The first gap of a non-separable three-dimensional optical lattice, without searching the zone

An atom in the infinite continuum has H = −(∂x² + 2∂y² + 2∂z²) + V, of period 2π in each coordinate, with

V = −C₁ − 0.8 C₂ − C₃ + 0.5 C₄ + 0.6 C₅ − 0.4 C₆ − C₇
C₁ = cos x
C₂ = cos y
C₃ = cos z
C₄ = cos x cos y
C₅ = cos x cos z
C₆ = cos y cos z
C₇ = cos y cos 2z

All quantities are dimensionless, and Eₙ(k) is the nth Bloch level. Bound Δ = min E₂(k) − max E₁(k).

Bounds are rounded outwards (lower ones down, upper ones up). Percentages and bounds on Δ come from the printed numbers.

First compare with separable potentials. For factors in [−1, 1], a product falls short of 1 by at most the sum of their shortfalls, and is at most the mean of their squares. Both bounds are exact at the origin:

−1 + cos x + cos y ≤ C₄ ≤ 1/2 + (1/4) cos 2x + (1/4) cos 2y
−1 + cos x + cos z ≤ C₅ ≤ 1/2 + (1/4) cos 2x + (1/4) cos 2z
−1 + cos y + cos z ≤ C₆ ≤ 1/2 + (1/4) cos 2y + (1/4) cos 2z
−1 + cos y + cos 2z ≤ C₇ ≤ 1/2 + (1/4) cos 2y + (1/4) cos 4z
V ≥ V₋ = −1.8 + 0.1 cos x − 0.3 cos y − 0.35 cos 2y − 0.4 cos z − 0.1 cos 2z − 0.25 cos 4z
V ≤ V₊ = 1.95 − cos x + 0.275 cos 2x − 2.2 cos y + 0.125 cos 2y − 1.4 cos z − 0.85 cos 2z

Their bands are sums of one-dimensional bands, whose edges are periodic or antiperiodic levels. Leaving out the constants:

axis | V₋: band 1 starts above | V₋: band 2 starts above | V₊: band 1 ends below
x | −0.005 | 0.298 | −0.302
y | −0.033 | 0.647 | −0.804
z | −0.043 | 0.692 | −0.481

So E₁ ≤ 1.95 − 0.302 − 0.804 − 0.481 = 0.363 and, exciting along x, E₂ ≥ −1.8 + 0.298 − 0.033 − 0.043 = −1.578. These bounds overlap, so they don't decide whether there is a gap.

Next put walls at x, y, z = ±π. Every Bloch state is allowed by free (Neumann) walls, and every state within hard (Dirichlet) walls obeys any Bloch condition. So at all k, E₂ is at least the second free level N₂, and E₁ at most the first hard level D₁. The box's states separate by parity. Term by term V ≥ −(1×1 + 0.8×1 + 1×1 + 0.5×1 + 0.6×1 + 0.4×1 + 1×1) = −5.3, and subdividing the cell proves V ≥ v = −3.31.

The factor cosⁿ(x/2) vanishes on the walls, and has ⟨−∂x²⟩ = n²/(8n − 4) and ⟨cos hx⟩ = n!²/[(n − h)!(n + h)!]. The product with n = 1, 1 and 2 has kinetic energy 1/4 + 1/2 + 2/3, and ⟨C₁⟩ = 1/2, ⟨C₂⟩ = 1/2, ⟨C₃⟩ = 2/3, ⟨C₄⟩ = 1/4, ⟨C₅⟩ = 1/3, ⟨C₆⟩ = 1/3 and ⟨C₇⟩ = 1/12. So D₁ ≤ −0.041.

N₂ is the least of the second all-even free level and the other parities' lowest ones.

In large bases of sines and cosines, Ritz's method and a Schur complement, with V ≥ −3.31 on the omitted functions, give:

walls | first function | its energy | lowest level | second level
free | 1 | 0 | [−0.675, −0.674] | [0.454, 0.455]
free | sin(z/2) | 1 | [0.367, 0.368] | –
free | sin(y/2) | 0.9 | [0.265, 0.266] | –
free | sin(x/2) | 0.75 | [−0.09952, −0.09951] | –
free | sin(y/2) sin(z/2) | 1.8 | [0.989, 0.990] | –
free | sin(x/2) sin(z/2) | 1.9 | [1.437, 1.438] | –
free | sin(x/2) sin(y/2) | 1.775 | [1.245, 1.246] | –
free | sin(x/2) sin(y/2) sin(z/2) | 2.825 | [2.280, 2.281] | –
hard | cos(x/2) cos(y/2) cos(z/2) | 0.025 | [−0.17225, −0.17224] | –

So N₂ ≥ −0.09952, from the sin(x/2) level, D₁ ≤ −0.17224, and Δ ≥ 0.07272. Conversely, E₂ ≤ −0.09951 at k = (1/2, 0, 0) and E₁ ≥ −0.17225 at (1/2, 1/2, 1/2), so Δ ≤ 0.07274. Reflected in the walls, a box's states are Bloch states, and here the walls lose nothing within the precision. Smaller bases, with at least one function for each level, fall short of that upper bound on Δ as follows.

kinetic energy up to | free functions | N₂ ≥ | D₁ ≤ | Δ ≥ | relative shortfall | time
1 | 9 | −2.11 | 0.03 | −2.14 | 3042% | 35 ms
2.5 | 19 | −0.96 | 0.03 | −0.99 | 1461% | 0.3 s
5 | 45 | −0.14 | 0.01 | −0.15 | 306% | 0.1 s
10 | 102 | −0.122 | −0.157 | 0.035 | 52% | 0.1 s
20 | 251 | −0.09991 | −0.17192 | 0.07201 | 1.0% | 0.2 s
40 | 652 | −0.09952 | −0.17224 | 0.07272 | 0.027% | 0.3 s

Moving one pair of walls to 0 and 2π gives N₂ ≥ −0.591 and D₁ ≤ 0.113 for x; N₂ ≥ −0.457 and D₁ ≤ 0.625 for y; N₂ ≥ −0.491 and D₁ ≤ 0.793 for z. Each of these fails to separate the bands.